A quantum dot of 22 unit cubes in three layers

Layer 1:
· · · ·
· A B ·
C D E F
G H I ·

Layer 2:
· · J ·
· · K ·
L M N O
· P Q R

Layer 3:
· · · ·
· · S ·
T U V ·
· · · ·

Layers are stacked along z, with x to the right and y up the page. Bound the lowest eigenvalue λ of the continuum −∇² in the union of A to V, with ψ = 0 on its surface. How is the kinetic energy shared between the directions?

Bounds, including the ranges in percent, are rounded outwards (lower ones down, upper ones up). Gaps and those ranges come from the printed bounds.

Enlarging the dot lowers λ, so the enclosing 4×4×3 box gives λ ≥ π²(1/16 + 1/16 + 1/9) ≥ 2.330. The ball of the same volume 22, with a radius just under 1.7383, lies lower too (Faber–Krahn), so λ ≥ π²/1.7383² ≥ 3.266. Along a wall-to-wall chord of length ℓ, the kinetic energy is at least π²/ℓ² per unit probability. Summed over the axis-parallel chords through a point, 1/ℓ² is 1/16 + 1/16 + 1/9 = 17/72 in N; 1/16 + 1/9 + 1/9 = 41/144 in D and E; 1/16 + 1/9 + 1/4 = 61/144 in C, M and Q; 1/9 + 1/9 + 1/4 = 17/36 in B, H, I and V; 1/16 + 1/4 + 1/4 = 9/16 in O; 1/9 + 1/4 + 1/4 = 11/18 in P; and no less in A, F, G, J, K, L, R, S, T and U. So λ ≥ 17π²/72 ≥ 2.330.

A plane section, which costs at least its own lowest level (certified separately), can replace two of the chords. Each cube then pays for its section and for the chord normal to it.

normal | sections and their lower bounds | a cheapest cube | λ ≥
x | BEIJKNQSV 2.57; ADHMPU 4.47; CGLT 9.35; FOR 9.58 | E: 2.57 + π²/16 | 3.18
y | CDEFLMNOTUV 1.94; GHIPQR 4.49; ABKS 9.35; J 19.73 | N: 1.94 + π²/16 | 2.55
z | ABCDEFGHI 2.57; JKLMNOPQR 3.20; STUV 9.35 | B: 2.57 + π²/9 | 3.66

The inscribed 2×2×2 box DEHIMNPQ gives λ ≤ 3π²/4 ≤ 7.403. A better trial state mixes the normalized ground states of four boxes, each extended by zero: u₁ on DEHIMNPQ (2×2×2, level 7.403), u₂ on CDELMNTUV (3×1×3, level 12.07), u₃ on BEKNSV (1×2×3, level 13.44) and u₄ on MNOPQR (3×2×1, level 13.44). Where they overlap, (∫uᵢuⱼ, ∫∇uᵢ·∇uⱼ) is (0.394, 1.84) for u₁u₂; (0.154, 0.170) for u₁u₃; (0.486, 2.94) for u₁u₄; (0.214, 1.01) for u₂u₃; (0.261, 0.961) for u₂u₄; (0.163, −0.0447) for u₃u₄. These are rounded to the safe side, and ψ = 10u₁ + 2u₂ + 2u₃ + u₄ has ∫ψ² ≥ 144.048 and ∫|∇ψ|² ≤ 1006.7252, so λ ≤ 6.989.

Hersch's method gives each shared face its own number p, and adds p∫ψ² over that face to the energy on one side and −p∫ψ² on the other, which changes nothing in total. Each cube then separates into intervals with these Robin coefficients at their ends (∞ at walls), and λ is at least the lowest cube's level. The table gives each interval's two coefficients and its ground state, with rounded constants and coordinates measured within the cube, and adds up the exact levels, each rounded down.

cube | x ends: ground state | y | z | level ≥
A | (∞, −1): x | (−2.2, ∞): sinh(2.14(1−y)) | (∞, ∞): sin(πz) | −4.58 + 9.86 = 5.28
B | (1, ∞): sin(2.03(1−x)) | (−1.6, ∞): sinh(1.43(1−y)) | (∞, 0.4): sin(1.79z) | 4.11 − 2.04 + 3.20 = 5.27
C | (∞, −1.7): sinh(1.55x) | (1.1, ∞): sin(2.06(1−y)) | (∞, 0.7): sin(1.92z) | −2.42 + 4.24 + 3.68 = 5.50
D | (1.7, −0.2): sin(0.871x + 0.47) | (0.3, 2.2): sin(1.28(1−y) + 0.53) | (∞, 0.2): sin(1.69z) | 0.75 + 1.62 + 2.85 = 5.22
E | (0.2, 2.2): sin(1.22(1−x) + 0.51) | (0.6, 1.6): cos(1.31y − 0.43) | (∞, −0.2): sin(1.43z) | 1.49 + 1.72 + 2.05 = 5.26
F | (−2.2, ∞): sinh(2.14(1−x)) | (∞, ∞): sin(πy) | (∞, −1): z | −4.58 + 9.86 = 5.28
G | (∞, −2.1): sinh(2.03x) | (∞, −1.1): sinh(0.553y) | (∞, ∞): sin(πz) | −4.12 − 0.31 + 9.86 = 5.43
H | (2.1, −0.2): sin(0.940x + 0.42) | (∞, −0.3): sin(1.35y) | (∞, 0.1): sin(1.63z) | 0.88 + 1.82 + 2.66 = 5.36
I | (0.2, ∞): sin(1.69(1−x)) | (∞, −0.6): sin(1.05y) | (∞, −0.5): sin(1.17z) | 2.85 + 1.10 + 1.35 = 5.30
J | (∞, ∞): sin(πx) | (−3.8, ∞): sinh(3.80(1−y)) | (∞, ∞): sin(πz) | 9.86 − 14.42 + 9.86 = 5.30
K | (∞, ∞): sin(πx) | (−2.2, 3.8): sinh(2.19(1−y) + 0.65) | (−0.4, 1): sin(0.408(1−z) + 0.39) | 9.86 − 4.78 + 0.16 = 5.24
L | (∞, −2.1): sinh(2.03x) | (∞, ∞): sin(πy) | (−0.7, 1.6): sinh(0.412(1−z) + 0.26) | −4.12 + 9.86 − 0.17 = 5.57
M | (2.1, −0.5): sin(0.596x + 0.28) | (0.9, ∞): sin(1.99(1−y)) | (−0.2, 2): sin(0.925(1−z) + 0.43) | 0.35 + 3.97 + 0.85 = 5.17
N | (0.5, 1.9): cos(1.32x − 0.36) | (0.7, 2.2): sin(1.44(1−y) + 0.58) | (0.2, 2.1): sin(1.21(1−z) + 0.52) | 1.75 + 2.08 + 1.46 = 5.29
O | (−1.9, ∞): sinh(1.80(1−x)) | (1.4, ∞): sin(2.15(1−y)) | (1, ∞): sin(2.03(1−z)) | −3.24 + 4.61 + 4.11 = 5.48
P | (∞, 0.1): sin(1.63x) | (∞, −0.9): sin(0.542y) | (−0.1, ∞): sin(1.50(1−z)) | 2.66 + 0.29 + 2.26 = 5.21
Q | (−0.1, 1.9): sin(0.990(1−x) + 0.48) | (∞, −0.7): sin(0.921y) | (0.5, ∞): sin(1.84(1−z)) | 0.97 + 0.84 + 3.37 = 5.18
R | (−1.9, ∞): sinh(1.80(1−x)) | (∞, −1.4): sinh(1.14y) | (∞, ∞): sin(πz) | −3.24 − 1.31 + 9.86 = 5.31
S | (∞, ∞): sin(πx) | (−2.2, ∞): sinh(2.14(1−y)) | (−1, ∞): (1−z) | 9.86 − 4.58 = 5.28
T | (∞, −1.7): sinh(1.55x) | (∞, ∞): sin(πy) | (−1.6, ∞): sinh(1.43(1−z)) | −2.42 + 9.86 − 2.04 = 5.40
U | (1.7, −1): sinh(0.905x + 0.59) | (∞, ∞): sin(πy) | (−2, ∞): sinh(1.92(1−z)) | −0.82 + 9.86 − 3.67 = 5.37
V | (1, ∞): sin(2.03(1−x)) | (∞, 2.2): sin(2.33y) | (−2.1, ∞): sinh(2.03(1−z)) | 4.11 + 5.41 − 4.12 = 5.40

Hence λ ≥ 5.17, set by M, which beats the planes' 3.66. Subdividing tightens this. Each row below uses the optimal p on its grid for the lower bound, and Rayleigh–Ritz with piecewise triquadratic functions for the upper one. Graded parts grow as 1:3:5 from both ends.

parts per side | numbers p | functions | lower | upper | gap/upper | time
1 | 35 | 73 | 5.27 | 6.00 | 12% | 20 ms
2 equal | 404 | 955 | 5.43 | 5.88 | 7.7% | 90 ms
4 equal | 3728 | 9367 | 5.60 | 5.83 | 3.9% | 1.6 s
4 graded | 3728 | 9367 | 5.66 | 5.82 | 2.7% | 1.5 s
6 graded | 13140 | 33683 | 5.728 | 5.802 | 1.3% | 20 s

Let T be the ground state's kinetic energy along one axis. Multiplying that term by t is the same as dividing lengths along the axis by √t, and the new level is at most 5.802 + (t − 1)T.

axis | t | lower | upper | hence
x | 0.64 | 5.07 | 5.21 | T ≤ 2.04
x | 1.44 | 6.25 | 6.42 | T ≥ 1.01
y | 0.64 | 4.84 | 4.97 | T ≤ 2.68
y | 1.44 | 6.51 | 6.68 | T ≥ 1.60
z | 0.64 | 4.85 | 4.98 | T ≤ 2.65
z | 1.44 | 6.55 | 6.72 | T ≥ 1.70

With 5.728 ≤ λ ≤ 5.802, T is 17% to 36% of λ along x (the best trial state has 25.9%), 27% to 47% of λ along y (the best trial state has 36.7%) and 29% to 47% of λ along z (the best trial state has 37.4%).